Temple and Schur bounds for Fe₃Mn as a triangle with a dangling site

Sites 1, 3, 4 are Fe³⁺ (s = 5/2); site 2 is Mn²⁺ (s = 5/2). H = Σ J Sᵢ·Sⱼ over 4 bonds (model values, cm⁻¹):
J = 40 on 3–4
J = 20 on 1–3
J = 5 on 1–2, 2–3
Bound E(S), the lowest energy of total spin S, and find the ground state's spin.

Bounds are rounded outwards (lower ones down, upper ones up), and the squared elements w and the terms of Schur's sum are rounded up. Errors and differences come from the printed numbers.

With S(…) summing spins, H is H₀ = 20 S(1,4)·S₃ + 5 S(1,3,4)·S₂ plus V = −5 S₂·S₄ + 20 S₃·S₄. If S(1,4) and S(1,3,4) have spins a and b, H₀ has Kambe's levels ε = −10 a(a+1) + 7.5 b(b+1) + 2.5 S(S+1) − 109.375. Piece by piece,
  −5 S₂·S₄ ≥ −5×(5/2)×(5/2) = −31.25
  20 S₃·S₄ ≥ −20×(5/2)×(5/2 + 1) = −175
So V ≥ −31.25 − 175 = −206.25.

By Weyl, a sector's nth level is at least its nth ε − 206.25; ρ is this bound for n = 2. Its first Kambe state has ⟨H⟩ = η ≥ E, where each bond of V adds J × projection factors × the dot product of the groups it joins. V's squared elements w to other states follow from 6j symbols, and only nonzero ones are listed. Temple gives E ≥ η − Σw/(ρ − η) if η < ρ. The Schur complement gives E ≥ L if L < ρ and Σ w/(ε − 206.25 − L) ≤ η − L.

S = 0, 6 multiplets: (a, b) = (5, 5/2) at ε = −343.75, (4, 5/2) at −243.75, (3, 5/2) at −163.75, (2, 5/2) at −103.75, …
  η = −343.75 − 5×(6/7)×(−35/4) + 20×(1/2)×(−15) = −456.25, and ρ = −450.
  To (4, 5/2) at −243.75: w = (−5 − 20)²×275/144 < 1193.6
  Temple: E ≥ −456.25 − 1193.6/6.25 ≥ −647.23, worse than Weyl's −550.
  Schur: L = −487.82 works, as 1193.6/37.82 ≤ 31.5601 ≤ 31.57.

S = 1, 15 multiplets: (a, b) = (5, 5/2) at ε = −338.75, (5, 7/2) at −286.25, (4, 3/2) at −276.25, (4, 5/2) at −238.75, …
  η = −338.75 − 5×(6/7)×(−31/4) + 20×(1/2)×(−15) = −12755/28, between −455.536 and −455.535, and ρ = −492.5.
  To (5, 7/2) at −286.25: w = 5²×75/98 < 19.14
  To (4, 3/2) at −276.25: w = 5²×77/54 < 35.65
  To (4, 5/2) at −238.75: w = (−31×5 − 35×20)²×11/7056 < 1140
  To (4, 7/2) at −186.25: w = 5²×25/2646 < 0.2363
  Temple fails, as η ≥ ρ.
  Schur: L = −494.07 works, as 19.14/1.57 + 35.65/11.57 + 1140/49.07 + 0.2363/101.57 ≤ 12.192 + 3.082 + 23.233 + 0.003 = 38.51 ≤ 38.534.

S = 2, 21 multiplets: (a, b) = (5, 5/2) at ε = −328.75, (5, 7/2) at −276.25, (4, 3/2) at −266.25, (4, 5/2) at −228.75, …
  η = −328.75 − 5×(6/7)×(−23/4) + 20×(1/2)×(−15) = −12715/28, between −454.108 and −454.107, and ρ = −482.5.
  To (5, 7/2) at −276.25: w = 5²×405/196 < 51.66
  To (4, 3/2) at −266.25: w = 5²×11/3 < 91.67
  To (4, 5/2) at −228.75: w = (−23×5 − 35×20)²×11/7056 < 1036
  To (4, 7/2) at −176.25: w = 5²×5/196 < 0.6378
  Temple fails, as η ≥ ρ.
  Schur: L = −488.29 works, as 51.66/5.79 + 91.67/15.79 + 1036/53.29 + 0.6378/105.79 ≤ 8.923 + 5.806 + 19.441 + 0.007 = 34.177 ≤ 34.182.

S = 3, 24 multiplets: (a, b) = (5, 5/2) at ε = −313.75, (5, 7/2) at −261.25, (4, 3/2) at −251.25, (4, 5/2) at −213.75, …
  η = −313.75 − 5×(6/7)×(−11/4) + 20×(1/2)×(−15) = −12655/28, between −451.965 and −451.964, and ρ = −467.5.
  To (5, 7/2) at −261.25: w = 5²×675/196 < 86.1
  To (4, 3/2) at −251.25: w = 5²×11/2 = 137.5
  To (4, 5/2) at −213.75: w = (−11×5 − 35×20)²×11/7056 < 888.7
  To (4, 7/2) at −161.25: w = 5²×25/588 < 1.063
  Temple fails, as η ≥ ρ.
  Schur: L = −479.9 works, as 86.1/12.4 + 137.5/22.4 + 888.7/59.9 + 1.063/112.4 ≤ 6.944 + 6.139 + 14.837 + 0.01 = 27.93 ≤ 27.935.

Diagonalization certifies −465.4544 ≤ E(0) ≤ −465.4543. Errors from that upper end, relative to η − E ≈ −456.25 + 465.4543 = 9.2043, with Schur and Ritz keeping the lowest Kambe states exactly:
  Weyl: ≥ −550 (919%)
  Temple: ≥ −647.23 (1975%)
  1 state: ≥ −487.82 (243%), ≤ −456.25 (100%)
  2 states: ≥ −467.33 (20%), ≤ −464.44 (11%)
  3 states: ≥ −465.59 (1.5%), ≤ −465.35 (1.1%)
  5 states: ≥ −465.4557 (0.015%), ≤ −465.4533 (0.011%)
Second-order perturbation theory, −456.25 − 1193.6/100 ≈ −468.19, is too low by 30% of η − E.

For other spins Weyl gives E(4) ≥ −500 from (5, 5/2), E(5) ≥ −475 from (5, 5/2), E(6) ≥ −392.5 from (5, 7/2), and no less for the rest. Schur improves that to E(4) ≥ −468.57 and E(5) ≥ −454.69. That leaves S = 0, 1, 2, 3 and 4 open. With every sector diagonalized, E(0) ≤ −465.4543 and any other spin has E ≥ −465.33, so 0 is lowest, by at least 0.1243 cm⁻¹.